Delsarte–Yudin and Cohn–Woo three-point bounds for 14 particles on the sphere S² with the logarithmic repulsion −ln r

N = 14 classical particles lie on the unit sphere in ℝ³, and r is the chord between two. The energy E sums −ln r over all 91 pairs, and E₀ is its minimum.

Bounds are rounded outwards (lower ones down, upper ones up). The percentages that pairs and triples leave or close come from the printed bounds, and shares of the slack are rounded so that they add up.

With t = x·y = 1 − r²/2, a pair has f(t) = −½ ln(2 − 2t). The zonal polynomials of S² are P₁ = t, P₂ = (3t² − 1)/2, P₃ = (5t³ − 3t)/2, P₄ = (35t⁴ − 30t² + 3)/8, P₅ = (63t⁵ − 70t³ + 15t)/8, P₆ = (231t⁶ − 315t⁴ + 105t² − 5)/16, … By the addition theorem, each structure factor S_k = 1 + (1/7) Σ_pairs P_k(t) is a sum of squares. For h = Σ c_k P_k,
E = 98 c₀ − 7 h(1) + Σ_pairs (f − h) + 7 Σ_(k≥1) c_k S_k,
so E₀ ≥ 98 c₀ − 7 h(1) if h ≤ f and c₁, c₂, … ≥ 0.

Where should h touch f? The uniform moments are ⟨t^j⟩ = 0, 1/3, 0, 1/5, 0, 1/7, … If S₁ to S_m vanished, a particle's 13 partners would have Σ t^j = 14⟨t^j⟩ − 1 = −1, 11/3, −1, 9/5, −1, 1, … up to j = m. Rule m, the Gauss or Radau quadrature for these sums, puts w partners at each root t of a polynomial. As f's derivatives are nonnegative, its Hermite interpolant there is an h ≤ f. Each has c_k ≥ 0, and proves E₀ ≥ 7 Σ w f. The last column is the rule's own 1 + Σ w P_(m+1)(t), which no real configuration can make negative. All entries are calculated from the unrounded t and w.
m | polynomial | t (w) | f(t) | lower bound | S_(m+1)
1 | 13t + 1 | −1/13 (13) | −0.3836 | −34.92 | −5.4
2 | (t + 1)(9t − 2) | −1 (3.18), 2/9 (9.82) | −0.6931, −0.2209 | −30.63 | −5.2
3 | 15t² + 3t − 4 | −0.626 (6.21), 0.426 (6.79) | −0.5896, −0.06902 | −28.930 | −2.7
4 | (t + 1)(10t² − t − 2) | −1 (1.3), −2/5 (6.17), 1/2 (5.53) | −0.6931, −0.5148, 0 | −28.535 | −1.5
5 | 25t³ + 15t² − 9t − 3 | −0.857 (2.58), −0.267 (5.36), 0.524 (5.05) | −0.6560, −0.4650, 0.02461 | −28.4552 | 1.8
At m = 6, the rule has a root outside (−1, 1). Rule 5 has S₇ = 4.8, S₈ = −0.80, S₉ = −0.64, S₁₀ = 1.2, S₁₁ = 0.39. Imposing S_k ≥ 0 up to k = 20 gives −28.4472.

For an explicit h of degree 5, round the nodes to −0.9, −0.9, −0.3, −0.3, 0.5, 0.5 (doubled where h is tangent). Calculated unrounded and shown to 6 decimals, f's divided differences are
order 0: −0.667501, −0.667501, −0.477756, −0.477756, 0, 0
order 1: 0.263158, 0.316241, 0.384615, 0.597195, 1
order 2: 0.088472, 0.113957, 0.265724, 0.503507
order 3: 0.042474, 0.108405, 0.297228
order 4: 0.047094, 0.134874
order 5: 0.0627
h = −0.667501 + 0.263158(t + 0.9) + 0.088472(t + 0.9)² + 0.042474(t + 0.9)²(t + 0.3) + 0.047094(t + 0.9)²(t + 0.3)² + 0.0627(t + 0.9)²(t + 0.3)²(t − 0.5)
= −0.347527 + 0.494521t + 0.24947t² + 0.204405t³ + 0.166223t⁴ + 0.0627t⁵
= −0.231126 + 0.644035 P₁ + 0.261298 P₂ + 0.109629 P₃ + 0.037994 P₄ + 0.007962 P₅.
Here f − h = (t + 0.9)²(t + 0.3)²(t − 0.5)² f⁽⁶⁾(ξ)/720 ≥ 0, h(1) = 0.829792 and E₀ ≥ −28.459.

Could real particles follow rule 5? Call its shells A, B, C. The polynomials ℓ_a = Σ ℓ_ak P_k that are 1 on shell a and 0 on the others are 0.2375 − 0.3154 P₁ + 0.8192 P₂, 0.2478 − 0.7133 P₁ − 1.4294 P₂, 0.5147 + 1.0288 P₁ + 0.6102 P₂. Sums of their products would be uniform averages, so a pair in shell c, at t, would carry 14 Σ ℓ_ak ℓ_bk P_k(t)/n_k − ℓ_a(1)δ_bc − ℓ_b(1)δ_ac triangles with the other sides a and b, where n_k = 1, 3, 5 counts harmonics. The table uses the unrounded t and ℓ, and takes each triangle on one of its sides.
ab on c | Gram determinant | count
AA on A | −2.459 | 0.038
AB on A | −0.932 | −0.151
AC on A | 0.027 | 1.696
BB on A | 0.001 | 2.263
BC on A | 0.16 | 3.252
CC on A | −0.754 | 0.104
BB on B | 0.747 | 1.768
BC on B | 0.657 | 1.507
CC on B | 0.233 | 1.979
CC on C | 0.464 | 1.898
The count is negative for AB on A. The count is positive, although a negative determinant forbids the triangle, for AA on A and CC on A.

For three distinct particles x, y, z let u = x·y, v = x·z, p = y·z − uv and q = (1 − u²)(1 − v²). The zonal polynomials of the azimuths about x become Q₀ = 1, Q₁ = p, Q₂ = 2p² − q, Q₃ = 4p³ − 3pq, Q₄ = 8p⁴ − 8p²q + q², Q₅ = 16p⁵ − 20p³q + 5pq², … Averaged over triples, M_k[i, j] = 12⟨u^i v^j Q_k⟩ + ⟨u^(i+j) (1 − u²)^k⟩ is positive semidefinite, by the same addition theorem, and the Gram determinant requires q ≥ p². A semidefinite program adds this up to total degree D, and interval arithmetic verifies its bound.
D | moments | nearest shells t (w) with w > 0.06, uncertified | lower bound | seconds
10 | 66 | …, −0.45 (2.8), −0.33 (0.3), −0.14 (2.9), 0.46 (0.8), 0.54 (4.1) | −28.4412 | 0.4
12 | 101 | …, −0.51 (1.9), −0.22 (3.8), 0.25 (0.4), 0.5 (3.4), 0.59 (1.5) | −28.4276 | 0.97
14 | 146 | …, −0.41 (2.2), −0.17 (3), 0.43 (1.7), 0.55 (3.2), 0.66 (0.2) | −28.4207 | 3.3
16 | 203 | …, −0.22 (3.4), 0.002 (0.3), 0.44 (2.2), 0.55 (2.1), 0.61 (0.9) | −28.41572 | 14

The best of 1000 numerical descents has, numerically, the point group D6d, 2 kinds of site (12 + 2) and the Delaunay coordinations 5 (×12), 6 (×2). Its pairs lie at t = −1 (×1), −0.894 (×12), −0.578 (×6), −0.459 (×12), −0.211 (×12), −0.184 (×12), 0.459 (×12), 0.473 (×12), 0.605 (×12), where f = −0.6931, −0.6660, −0.5748, −0.5355, −0.4422, −0.4309, −0.03927, −0.02665, 0.1184 (at the unrounded t). Its verified energy gives −28.41572 ≤ E₀ ≤ −28.40781. Random positions average −17.58, so the correlation energy (the amount that the upper bound saves) is 10.83. Pairs alone leave 0.36% of the correlation energy. Triples close 15.2% of that at D = 10, 49.8% at D = 12, 67.3% at D = 14 and 79.9% at D = 16, leaving 0.073%.

At D = 12 the gain over pairs (uncertified) falls to 95% without q ≥ p², 94% without M₀, under 1% without M₁, 37% without M₂, 55% without M₃ and 75% without M₄. It stays above 95% without M₅. These tests don't cover the other constraints. At D = 16, S₁ to S₉ are 0, 0.0015, 0.00098, 0.0076, 0.045, 2.5, 3.0, 0.093, 0.15 in the relaxed optimum (where 0 means under 10⁻⁴) and 0, 0.0030, 0, 0.031, 0, 2.6, 3.1, 0.00081, 0.19 in the trial. On the trial, the certificate's slack comes from M₃ (28%), M₁ (25%), penalized triangles (19%), M₄ (18%) and smaller terms (10%). No pair's slack can exceed the gap, so interval bounds on it show that a ground state has every r ≥ 0.49.